Glauber dynamics of a lattice gas on the honeycomb bilayer

Every site of the honeycomb bilayer (each site has 3 in-plane bonds and 1 interlayer bond) has a particle (●) or none (○). A configuration's weight has a factor 3 per in-plane bond with both ends occupied, 1/4 per interlayer bond with both ends occupied and 2 per particle. At rate 1 each site is redrawn given the rest. Bound the generator's least nonzero decay rate Δ, for all large periodic systems whose sides are multiples of 6 cells.

All bounds and ranges are rounded outwards (lower limits down, upper ones up). The percentage width comes from the printed bounds.

Dobrushin's bound. A one-site difference between two coupled copies heals at rate 1. It spreads to a neighbour no faster than its influence, the total variation by which it changes that neighbour's law. So Δ ≥ 1 − Σ influence. Throughout, outside neighbours are treated as independent, even if shared or adjacent, which only adds cases. A site's law, as one neighbour (the partner) changes, with one row for each value of its odds:
other neighbours | odds ●:○ without the partner | P(●) if the partner is ●, ○ | influence
in-plane bond:
in-plane ●●, interlayer ● | 9:2 | 27/29, 9/11 | 36/319
in-plane ●●, interlayer ○ | 18:1 | 54/55, 18/19 | 36/1045
in-plane ●○, interlayer ● | 3:2 | 9/11, 3/5 | 12/55
in-plane ●○, interlayer ○ | 6:1 | 18/19, 6/7 | 12/133
in-plane ○○, interlayer ● | 1:2 | 3/5, 1/3 | 4/15
in-plane ○○, interlayer ○ | 2:1 | 6/7, 2/3 | 4/21
interlayer bond:
in-plane ●●● | 54:1 | 27/29, 54/55 | 81/1595
in-plane ●●○ | 18:1 | 9/11, 18/19 | 27/209
in-plane ●○○ | 6:1 | 3/5, 6/7 | 9/35
in-plane ○○○ | 2:1 | 1/3, 2/3 | 1/3
Here 1 − (3·4/15 + 1·1/3) is −2/15, so it fails.

Pairs. Minus the generator is a sum H of projectors hₓ = 1 − (conditional average over site x), which commute unless adjacent, so H² ≥ H + Σ{h,h′} over bonds. Also {h,h′} ≥ −c(h + h′), with c the two sites' maximal correlation given the rest. The largest distinct values:
bond | their odds without each other | joint weights | c²
in-plane | 1:2, 1:2 | [[3,2], [2,4]] | 8²/(5·6·5·6) = 16/225
interlayer | 2:1, 2:1 | [[1,2], [2,1]] | 3²/(3·3·3·3) = 1/9
So the largest c on each bond equals the largest influence, and this gains nothing on Dobrushin.

The coefficient of h may depend on the other sites, which h leaves alone. An exact check shows {h,h′} + ah + a′h′ ≥ 0 with these a, listed by the site's odds without its partner, for partner ●, ○:
in-plane bond: 9:2 → 0.24, 0; 18:1 → 0.2, −0.05; 3:2 → 0.33, 0.07; 6:1 → 0.22, −0.01; 1:2 → 0.45, 0.2; 2:1 → 0.24, 0.09
interlayer bond: 54:1 → 0.05, 0.18; 18:1 → 0.12, 0.39; 6:1 → 0.19, 0.57; 2:1 → 0.18, 0.5
Over its bonds, a site's a add up, for example, to 3·0.24 + 0.05 = 0.77 amid in-plane ●●●, interlayer ●; 0 + 2·0.33 + 0.12 = 0.78 amid in-plane ●●○, interlayer ●; −0.05 + 2·0.22 + 0.39 = 0.78 amid in-plane ●●○, interlayer ○; 2·0.07 + 0.45 + 0.19 = 0.78 amid in-plane ●○○, interlayer ●; −2·0.01 + 0.24 + 0.57 = 0.79 amid in-plane ●○○, interlayer ○; 3·0.2 + 0.18 = 0.78 amid in-plane ○○○, interlayer ●; 3·0.09 + 0.5 = 0.77 amid in-plane ○○○, interlayer ○. The largest possible sum is 0.79, so Δ ≥ 0.21.

Clusters. A semidefinite program shares the products in H² among the bonds and the connected sets of k sites, so that each set's Σb{h,h′} + Σah is ≥ 0 for every boundary. Then Δ ≥ 1 − Σa, summed over the sets that contain a site.
k | shapes | boundary cases | Δ ≥ (each a constant) | Δ ≥ (each a depends on the neighbours) | unknowns in the latter | seconds
2 | 2 | 31 | fails (≈ −0.13) | 0.241 | 20 | 0.02
3 | 2 | 187 | fails (≈ −0.051) | 0.328 | 81 | 0.2
4 | 6 | 1097 | 0.0442 | 0.438 | 207 | 9
Without the positive products of non-neighbours, k = 4 gives 0.326.

Upper bound. Δ ≤ ⟨H²⟩/⟨H⟩ for any test function. Take Σεₓuₓ, with u = 1, 0 on ●, ○ and ε changing sign across interlayer bonds only. With dₓ = hₓuₓ, the ratio is 1 + 2Σ_bonds Re(ε*ε′)⟨dd′⟩/Σ_sites |ε|²⟨d²⟩. Each average lies between its extremes over all boundary conditions of a surrounding patch:
patch | ⟨d²⟩ | ⟨dd′⟩ in-plane | ⟨dd′⟩ interlayer | Δ ≤
8 sites (0.01 s) | 0.062 to 0.166 | −0.0299 to −0.0037 | 0.0052 to 0.0174 | 0.902
10 sites (0.01 s) | 0.063 to 0.15 | −0.0292 to −0.0054 | 0.0052 to 0.0156 | 0.858
14 sites (0.02 s) | 0.063 to 0.113 | −0.0251 to −0.0074 | 0.0054 to 0.0124 | 0.756
20 sites (0.3 s) | 0.076 to 0.111 | −0.0146 to −0.0075 | 0.00577 to 0.00842 | 0.746
Per cell, the last is 1 + (−12·0.0075 − 4·0.00577)/(4·0.111). So 0.438 ≤ Δ ≤ 0.746, a width of 41% of the upper bound.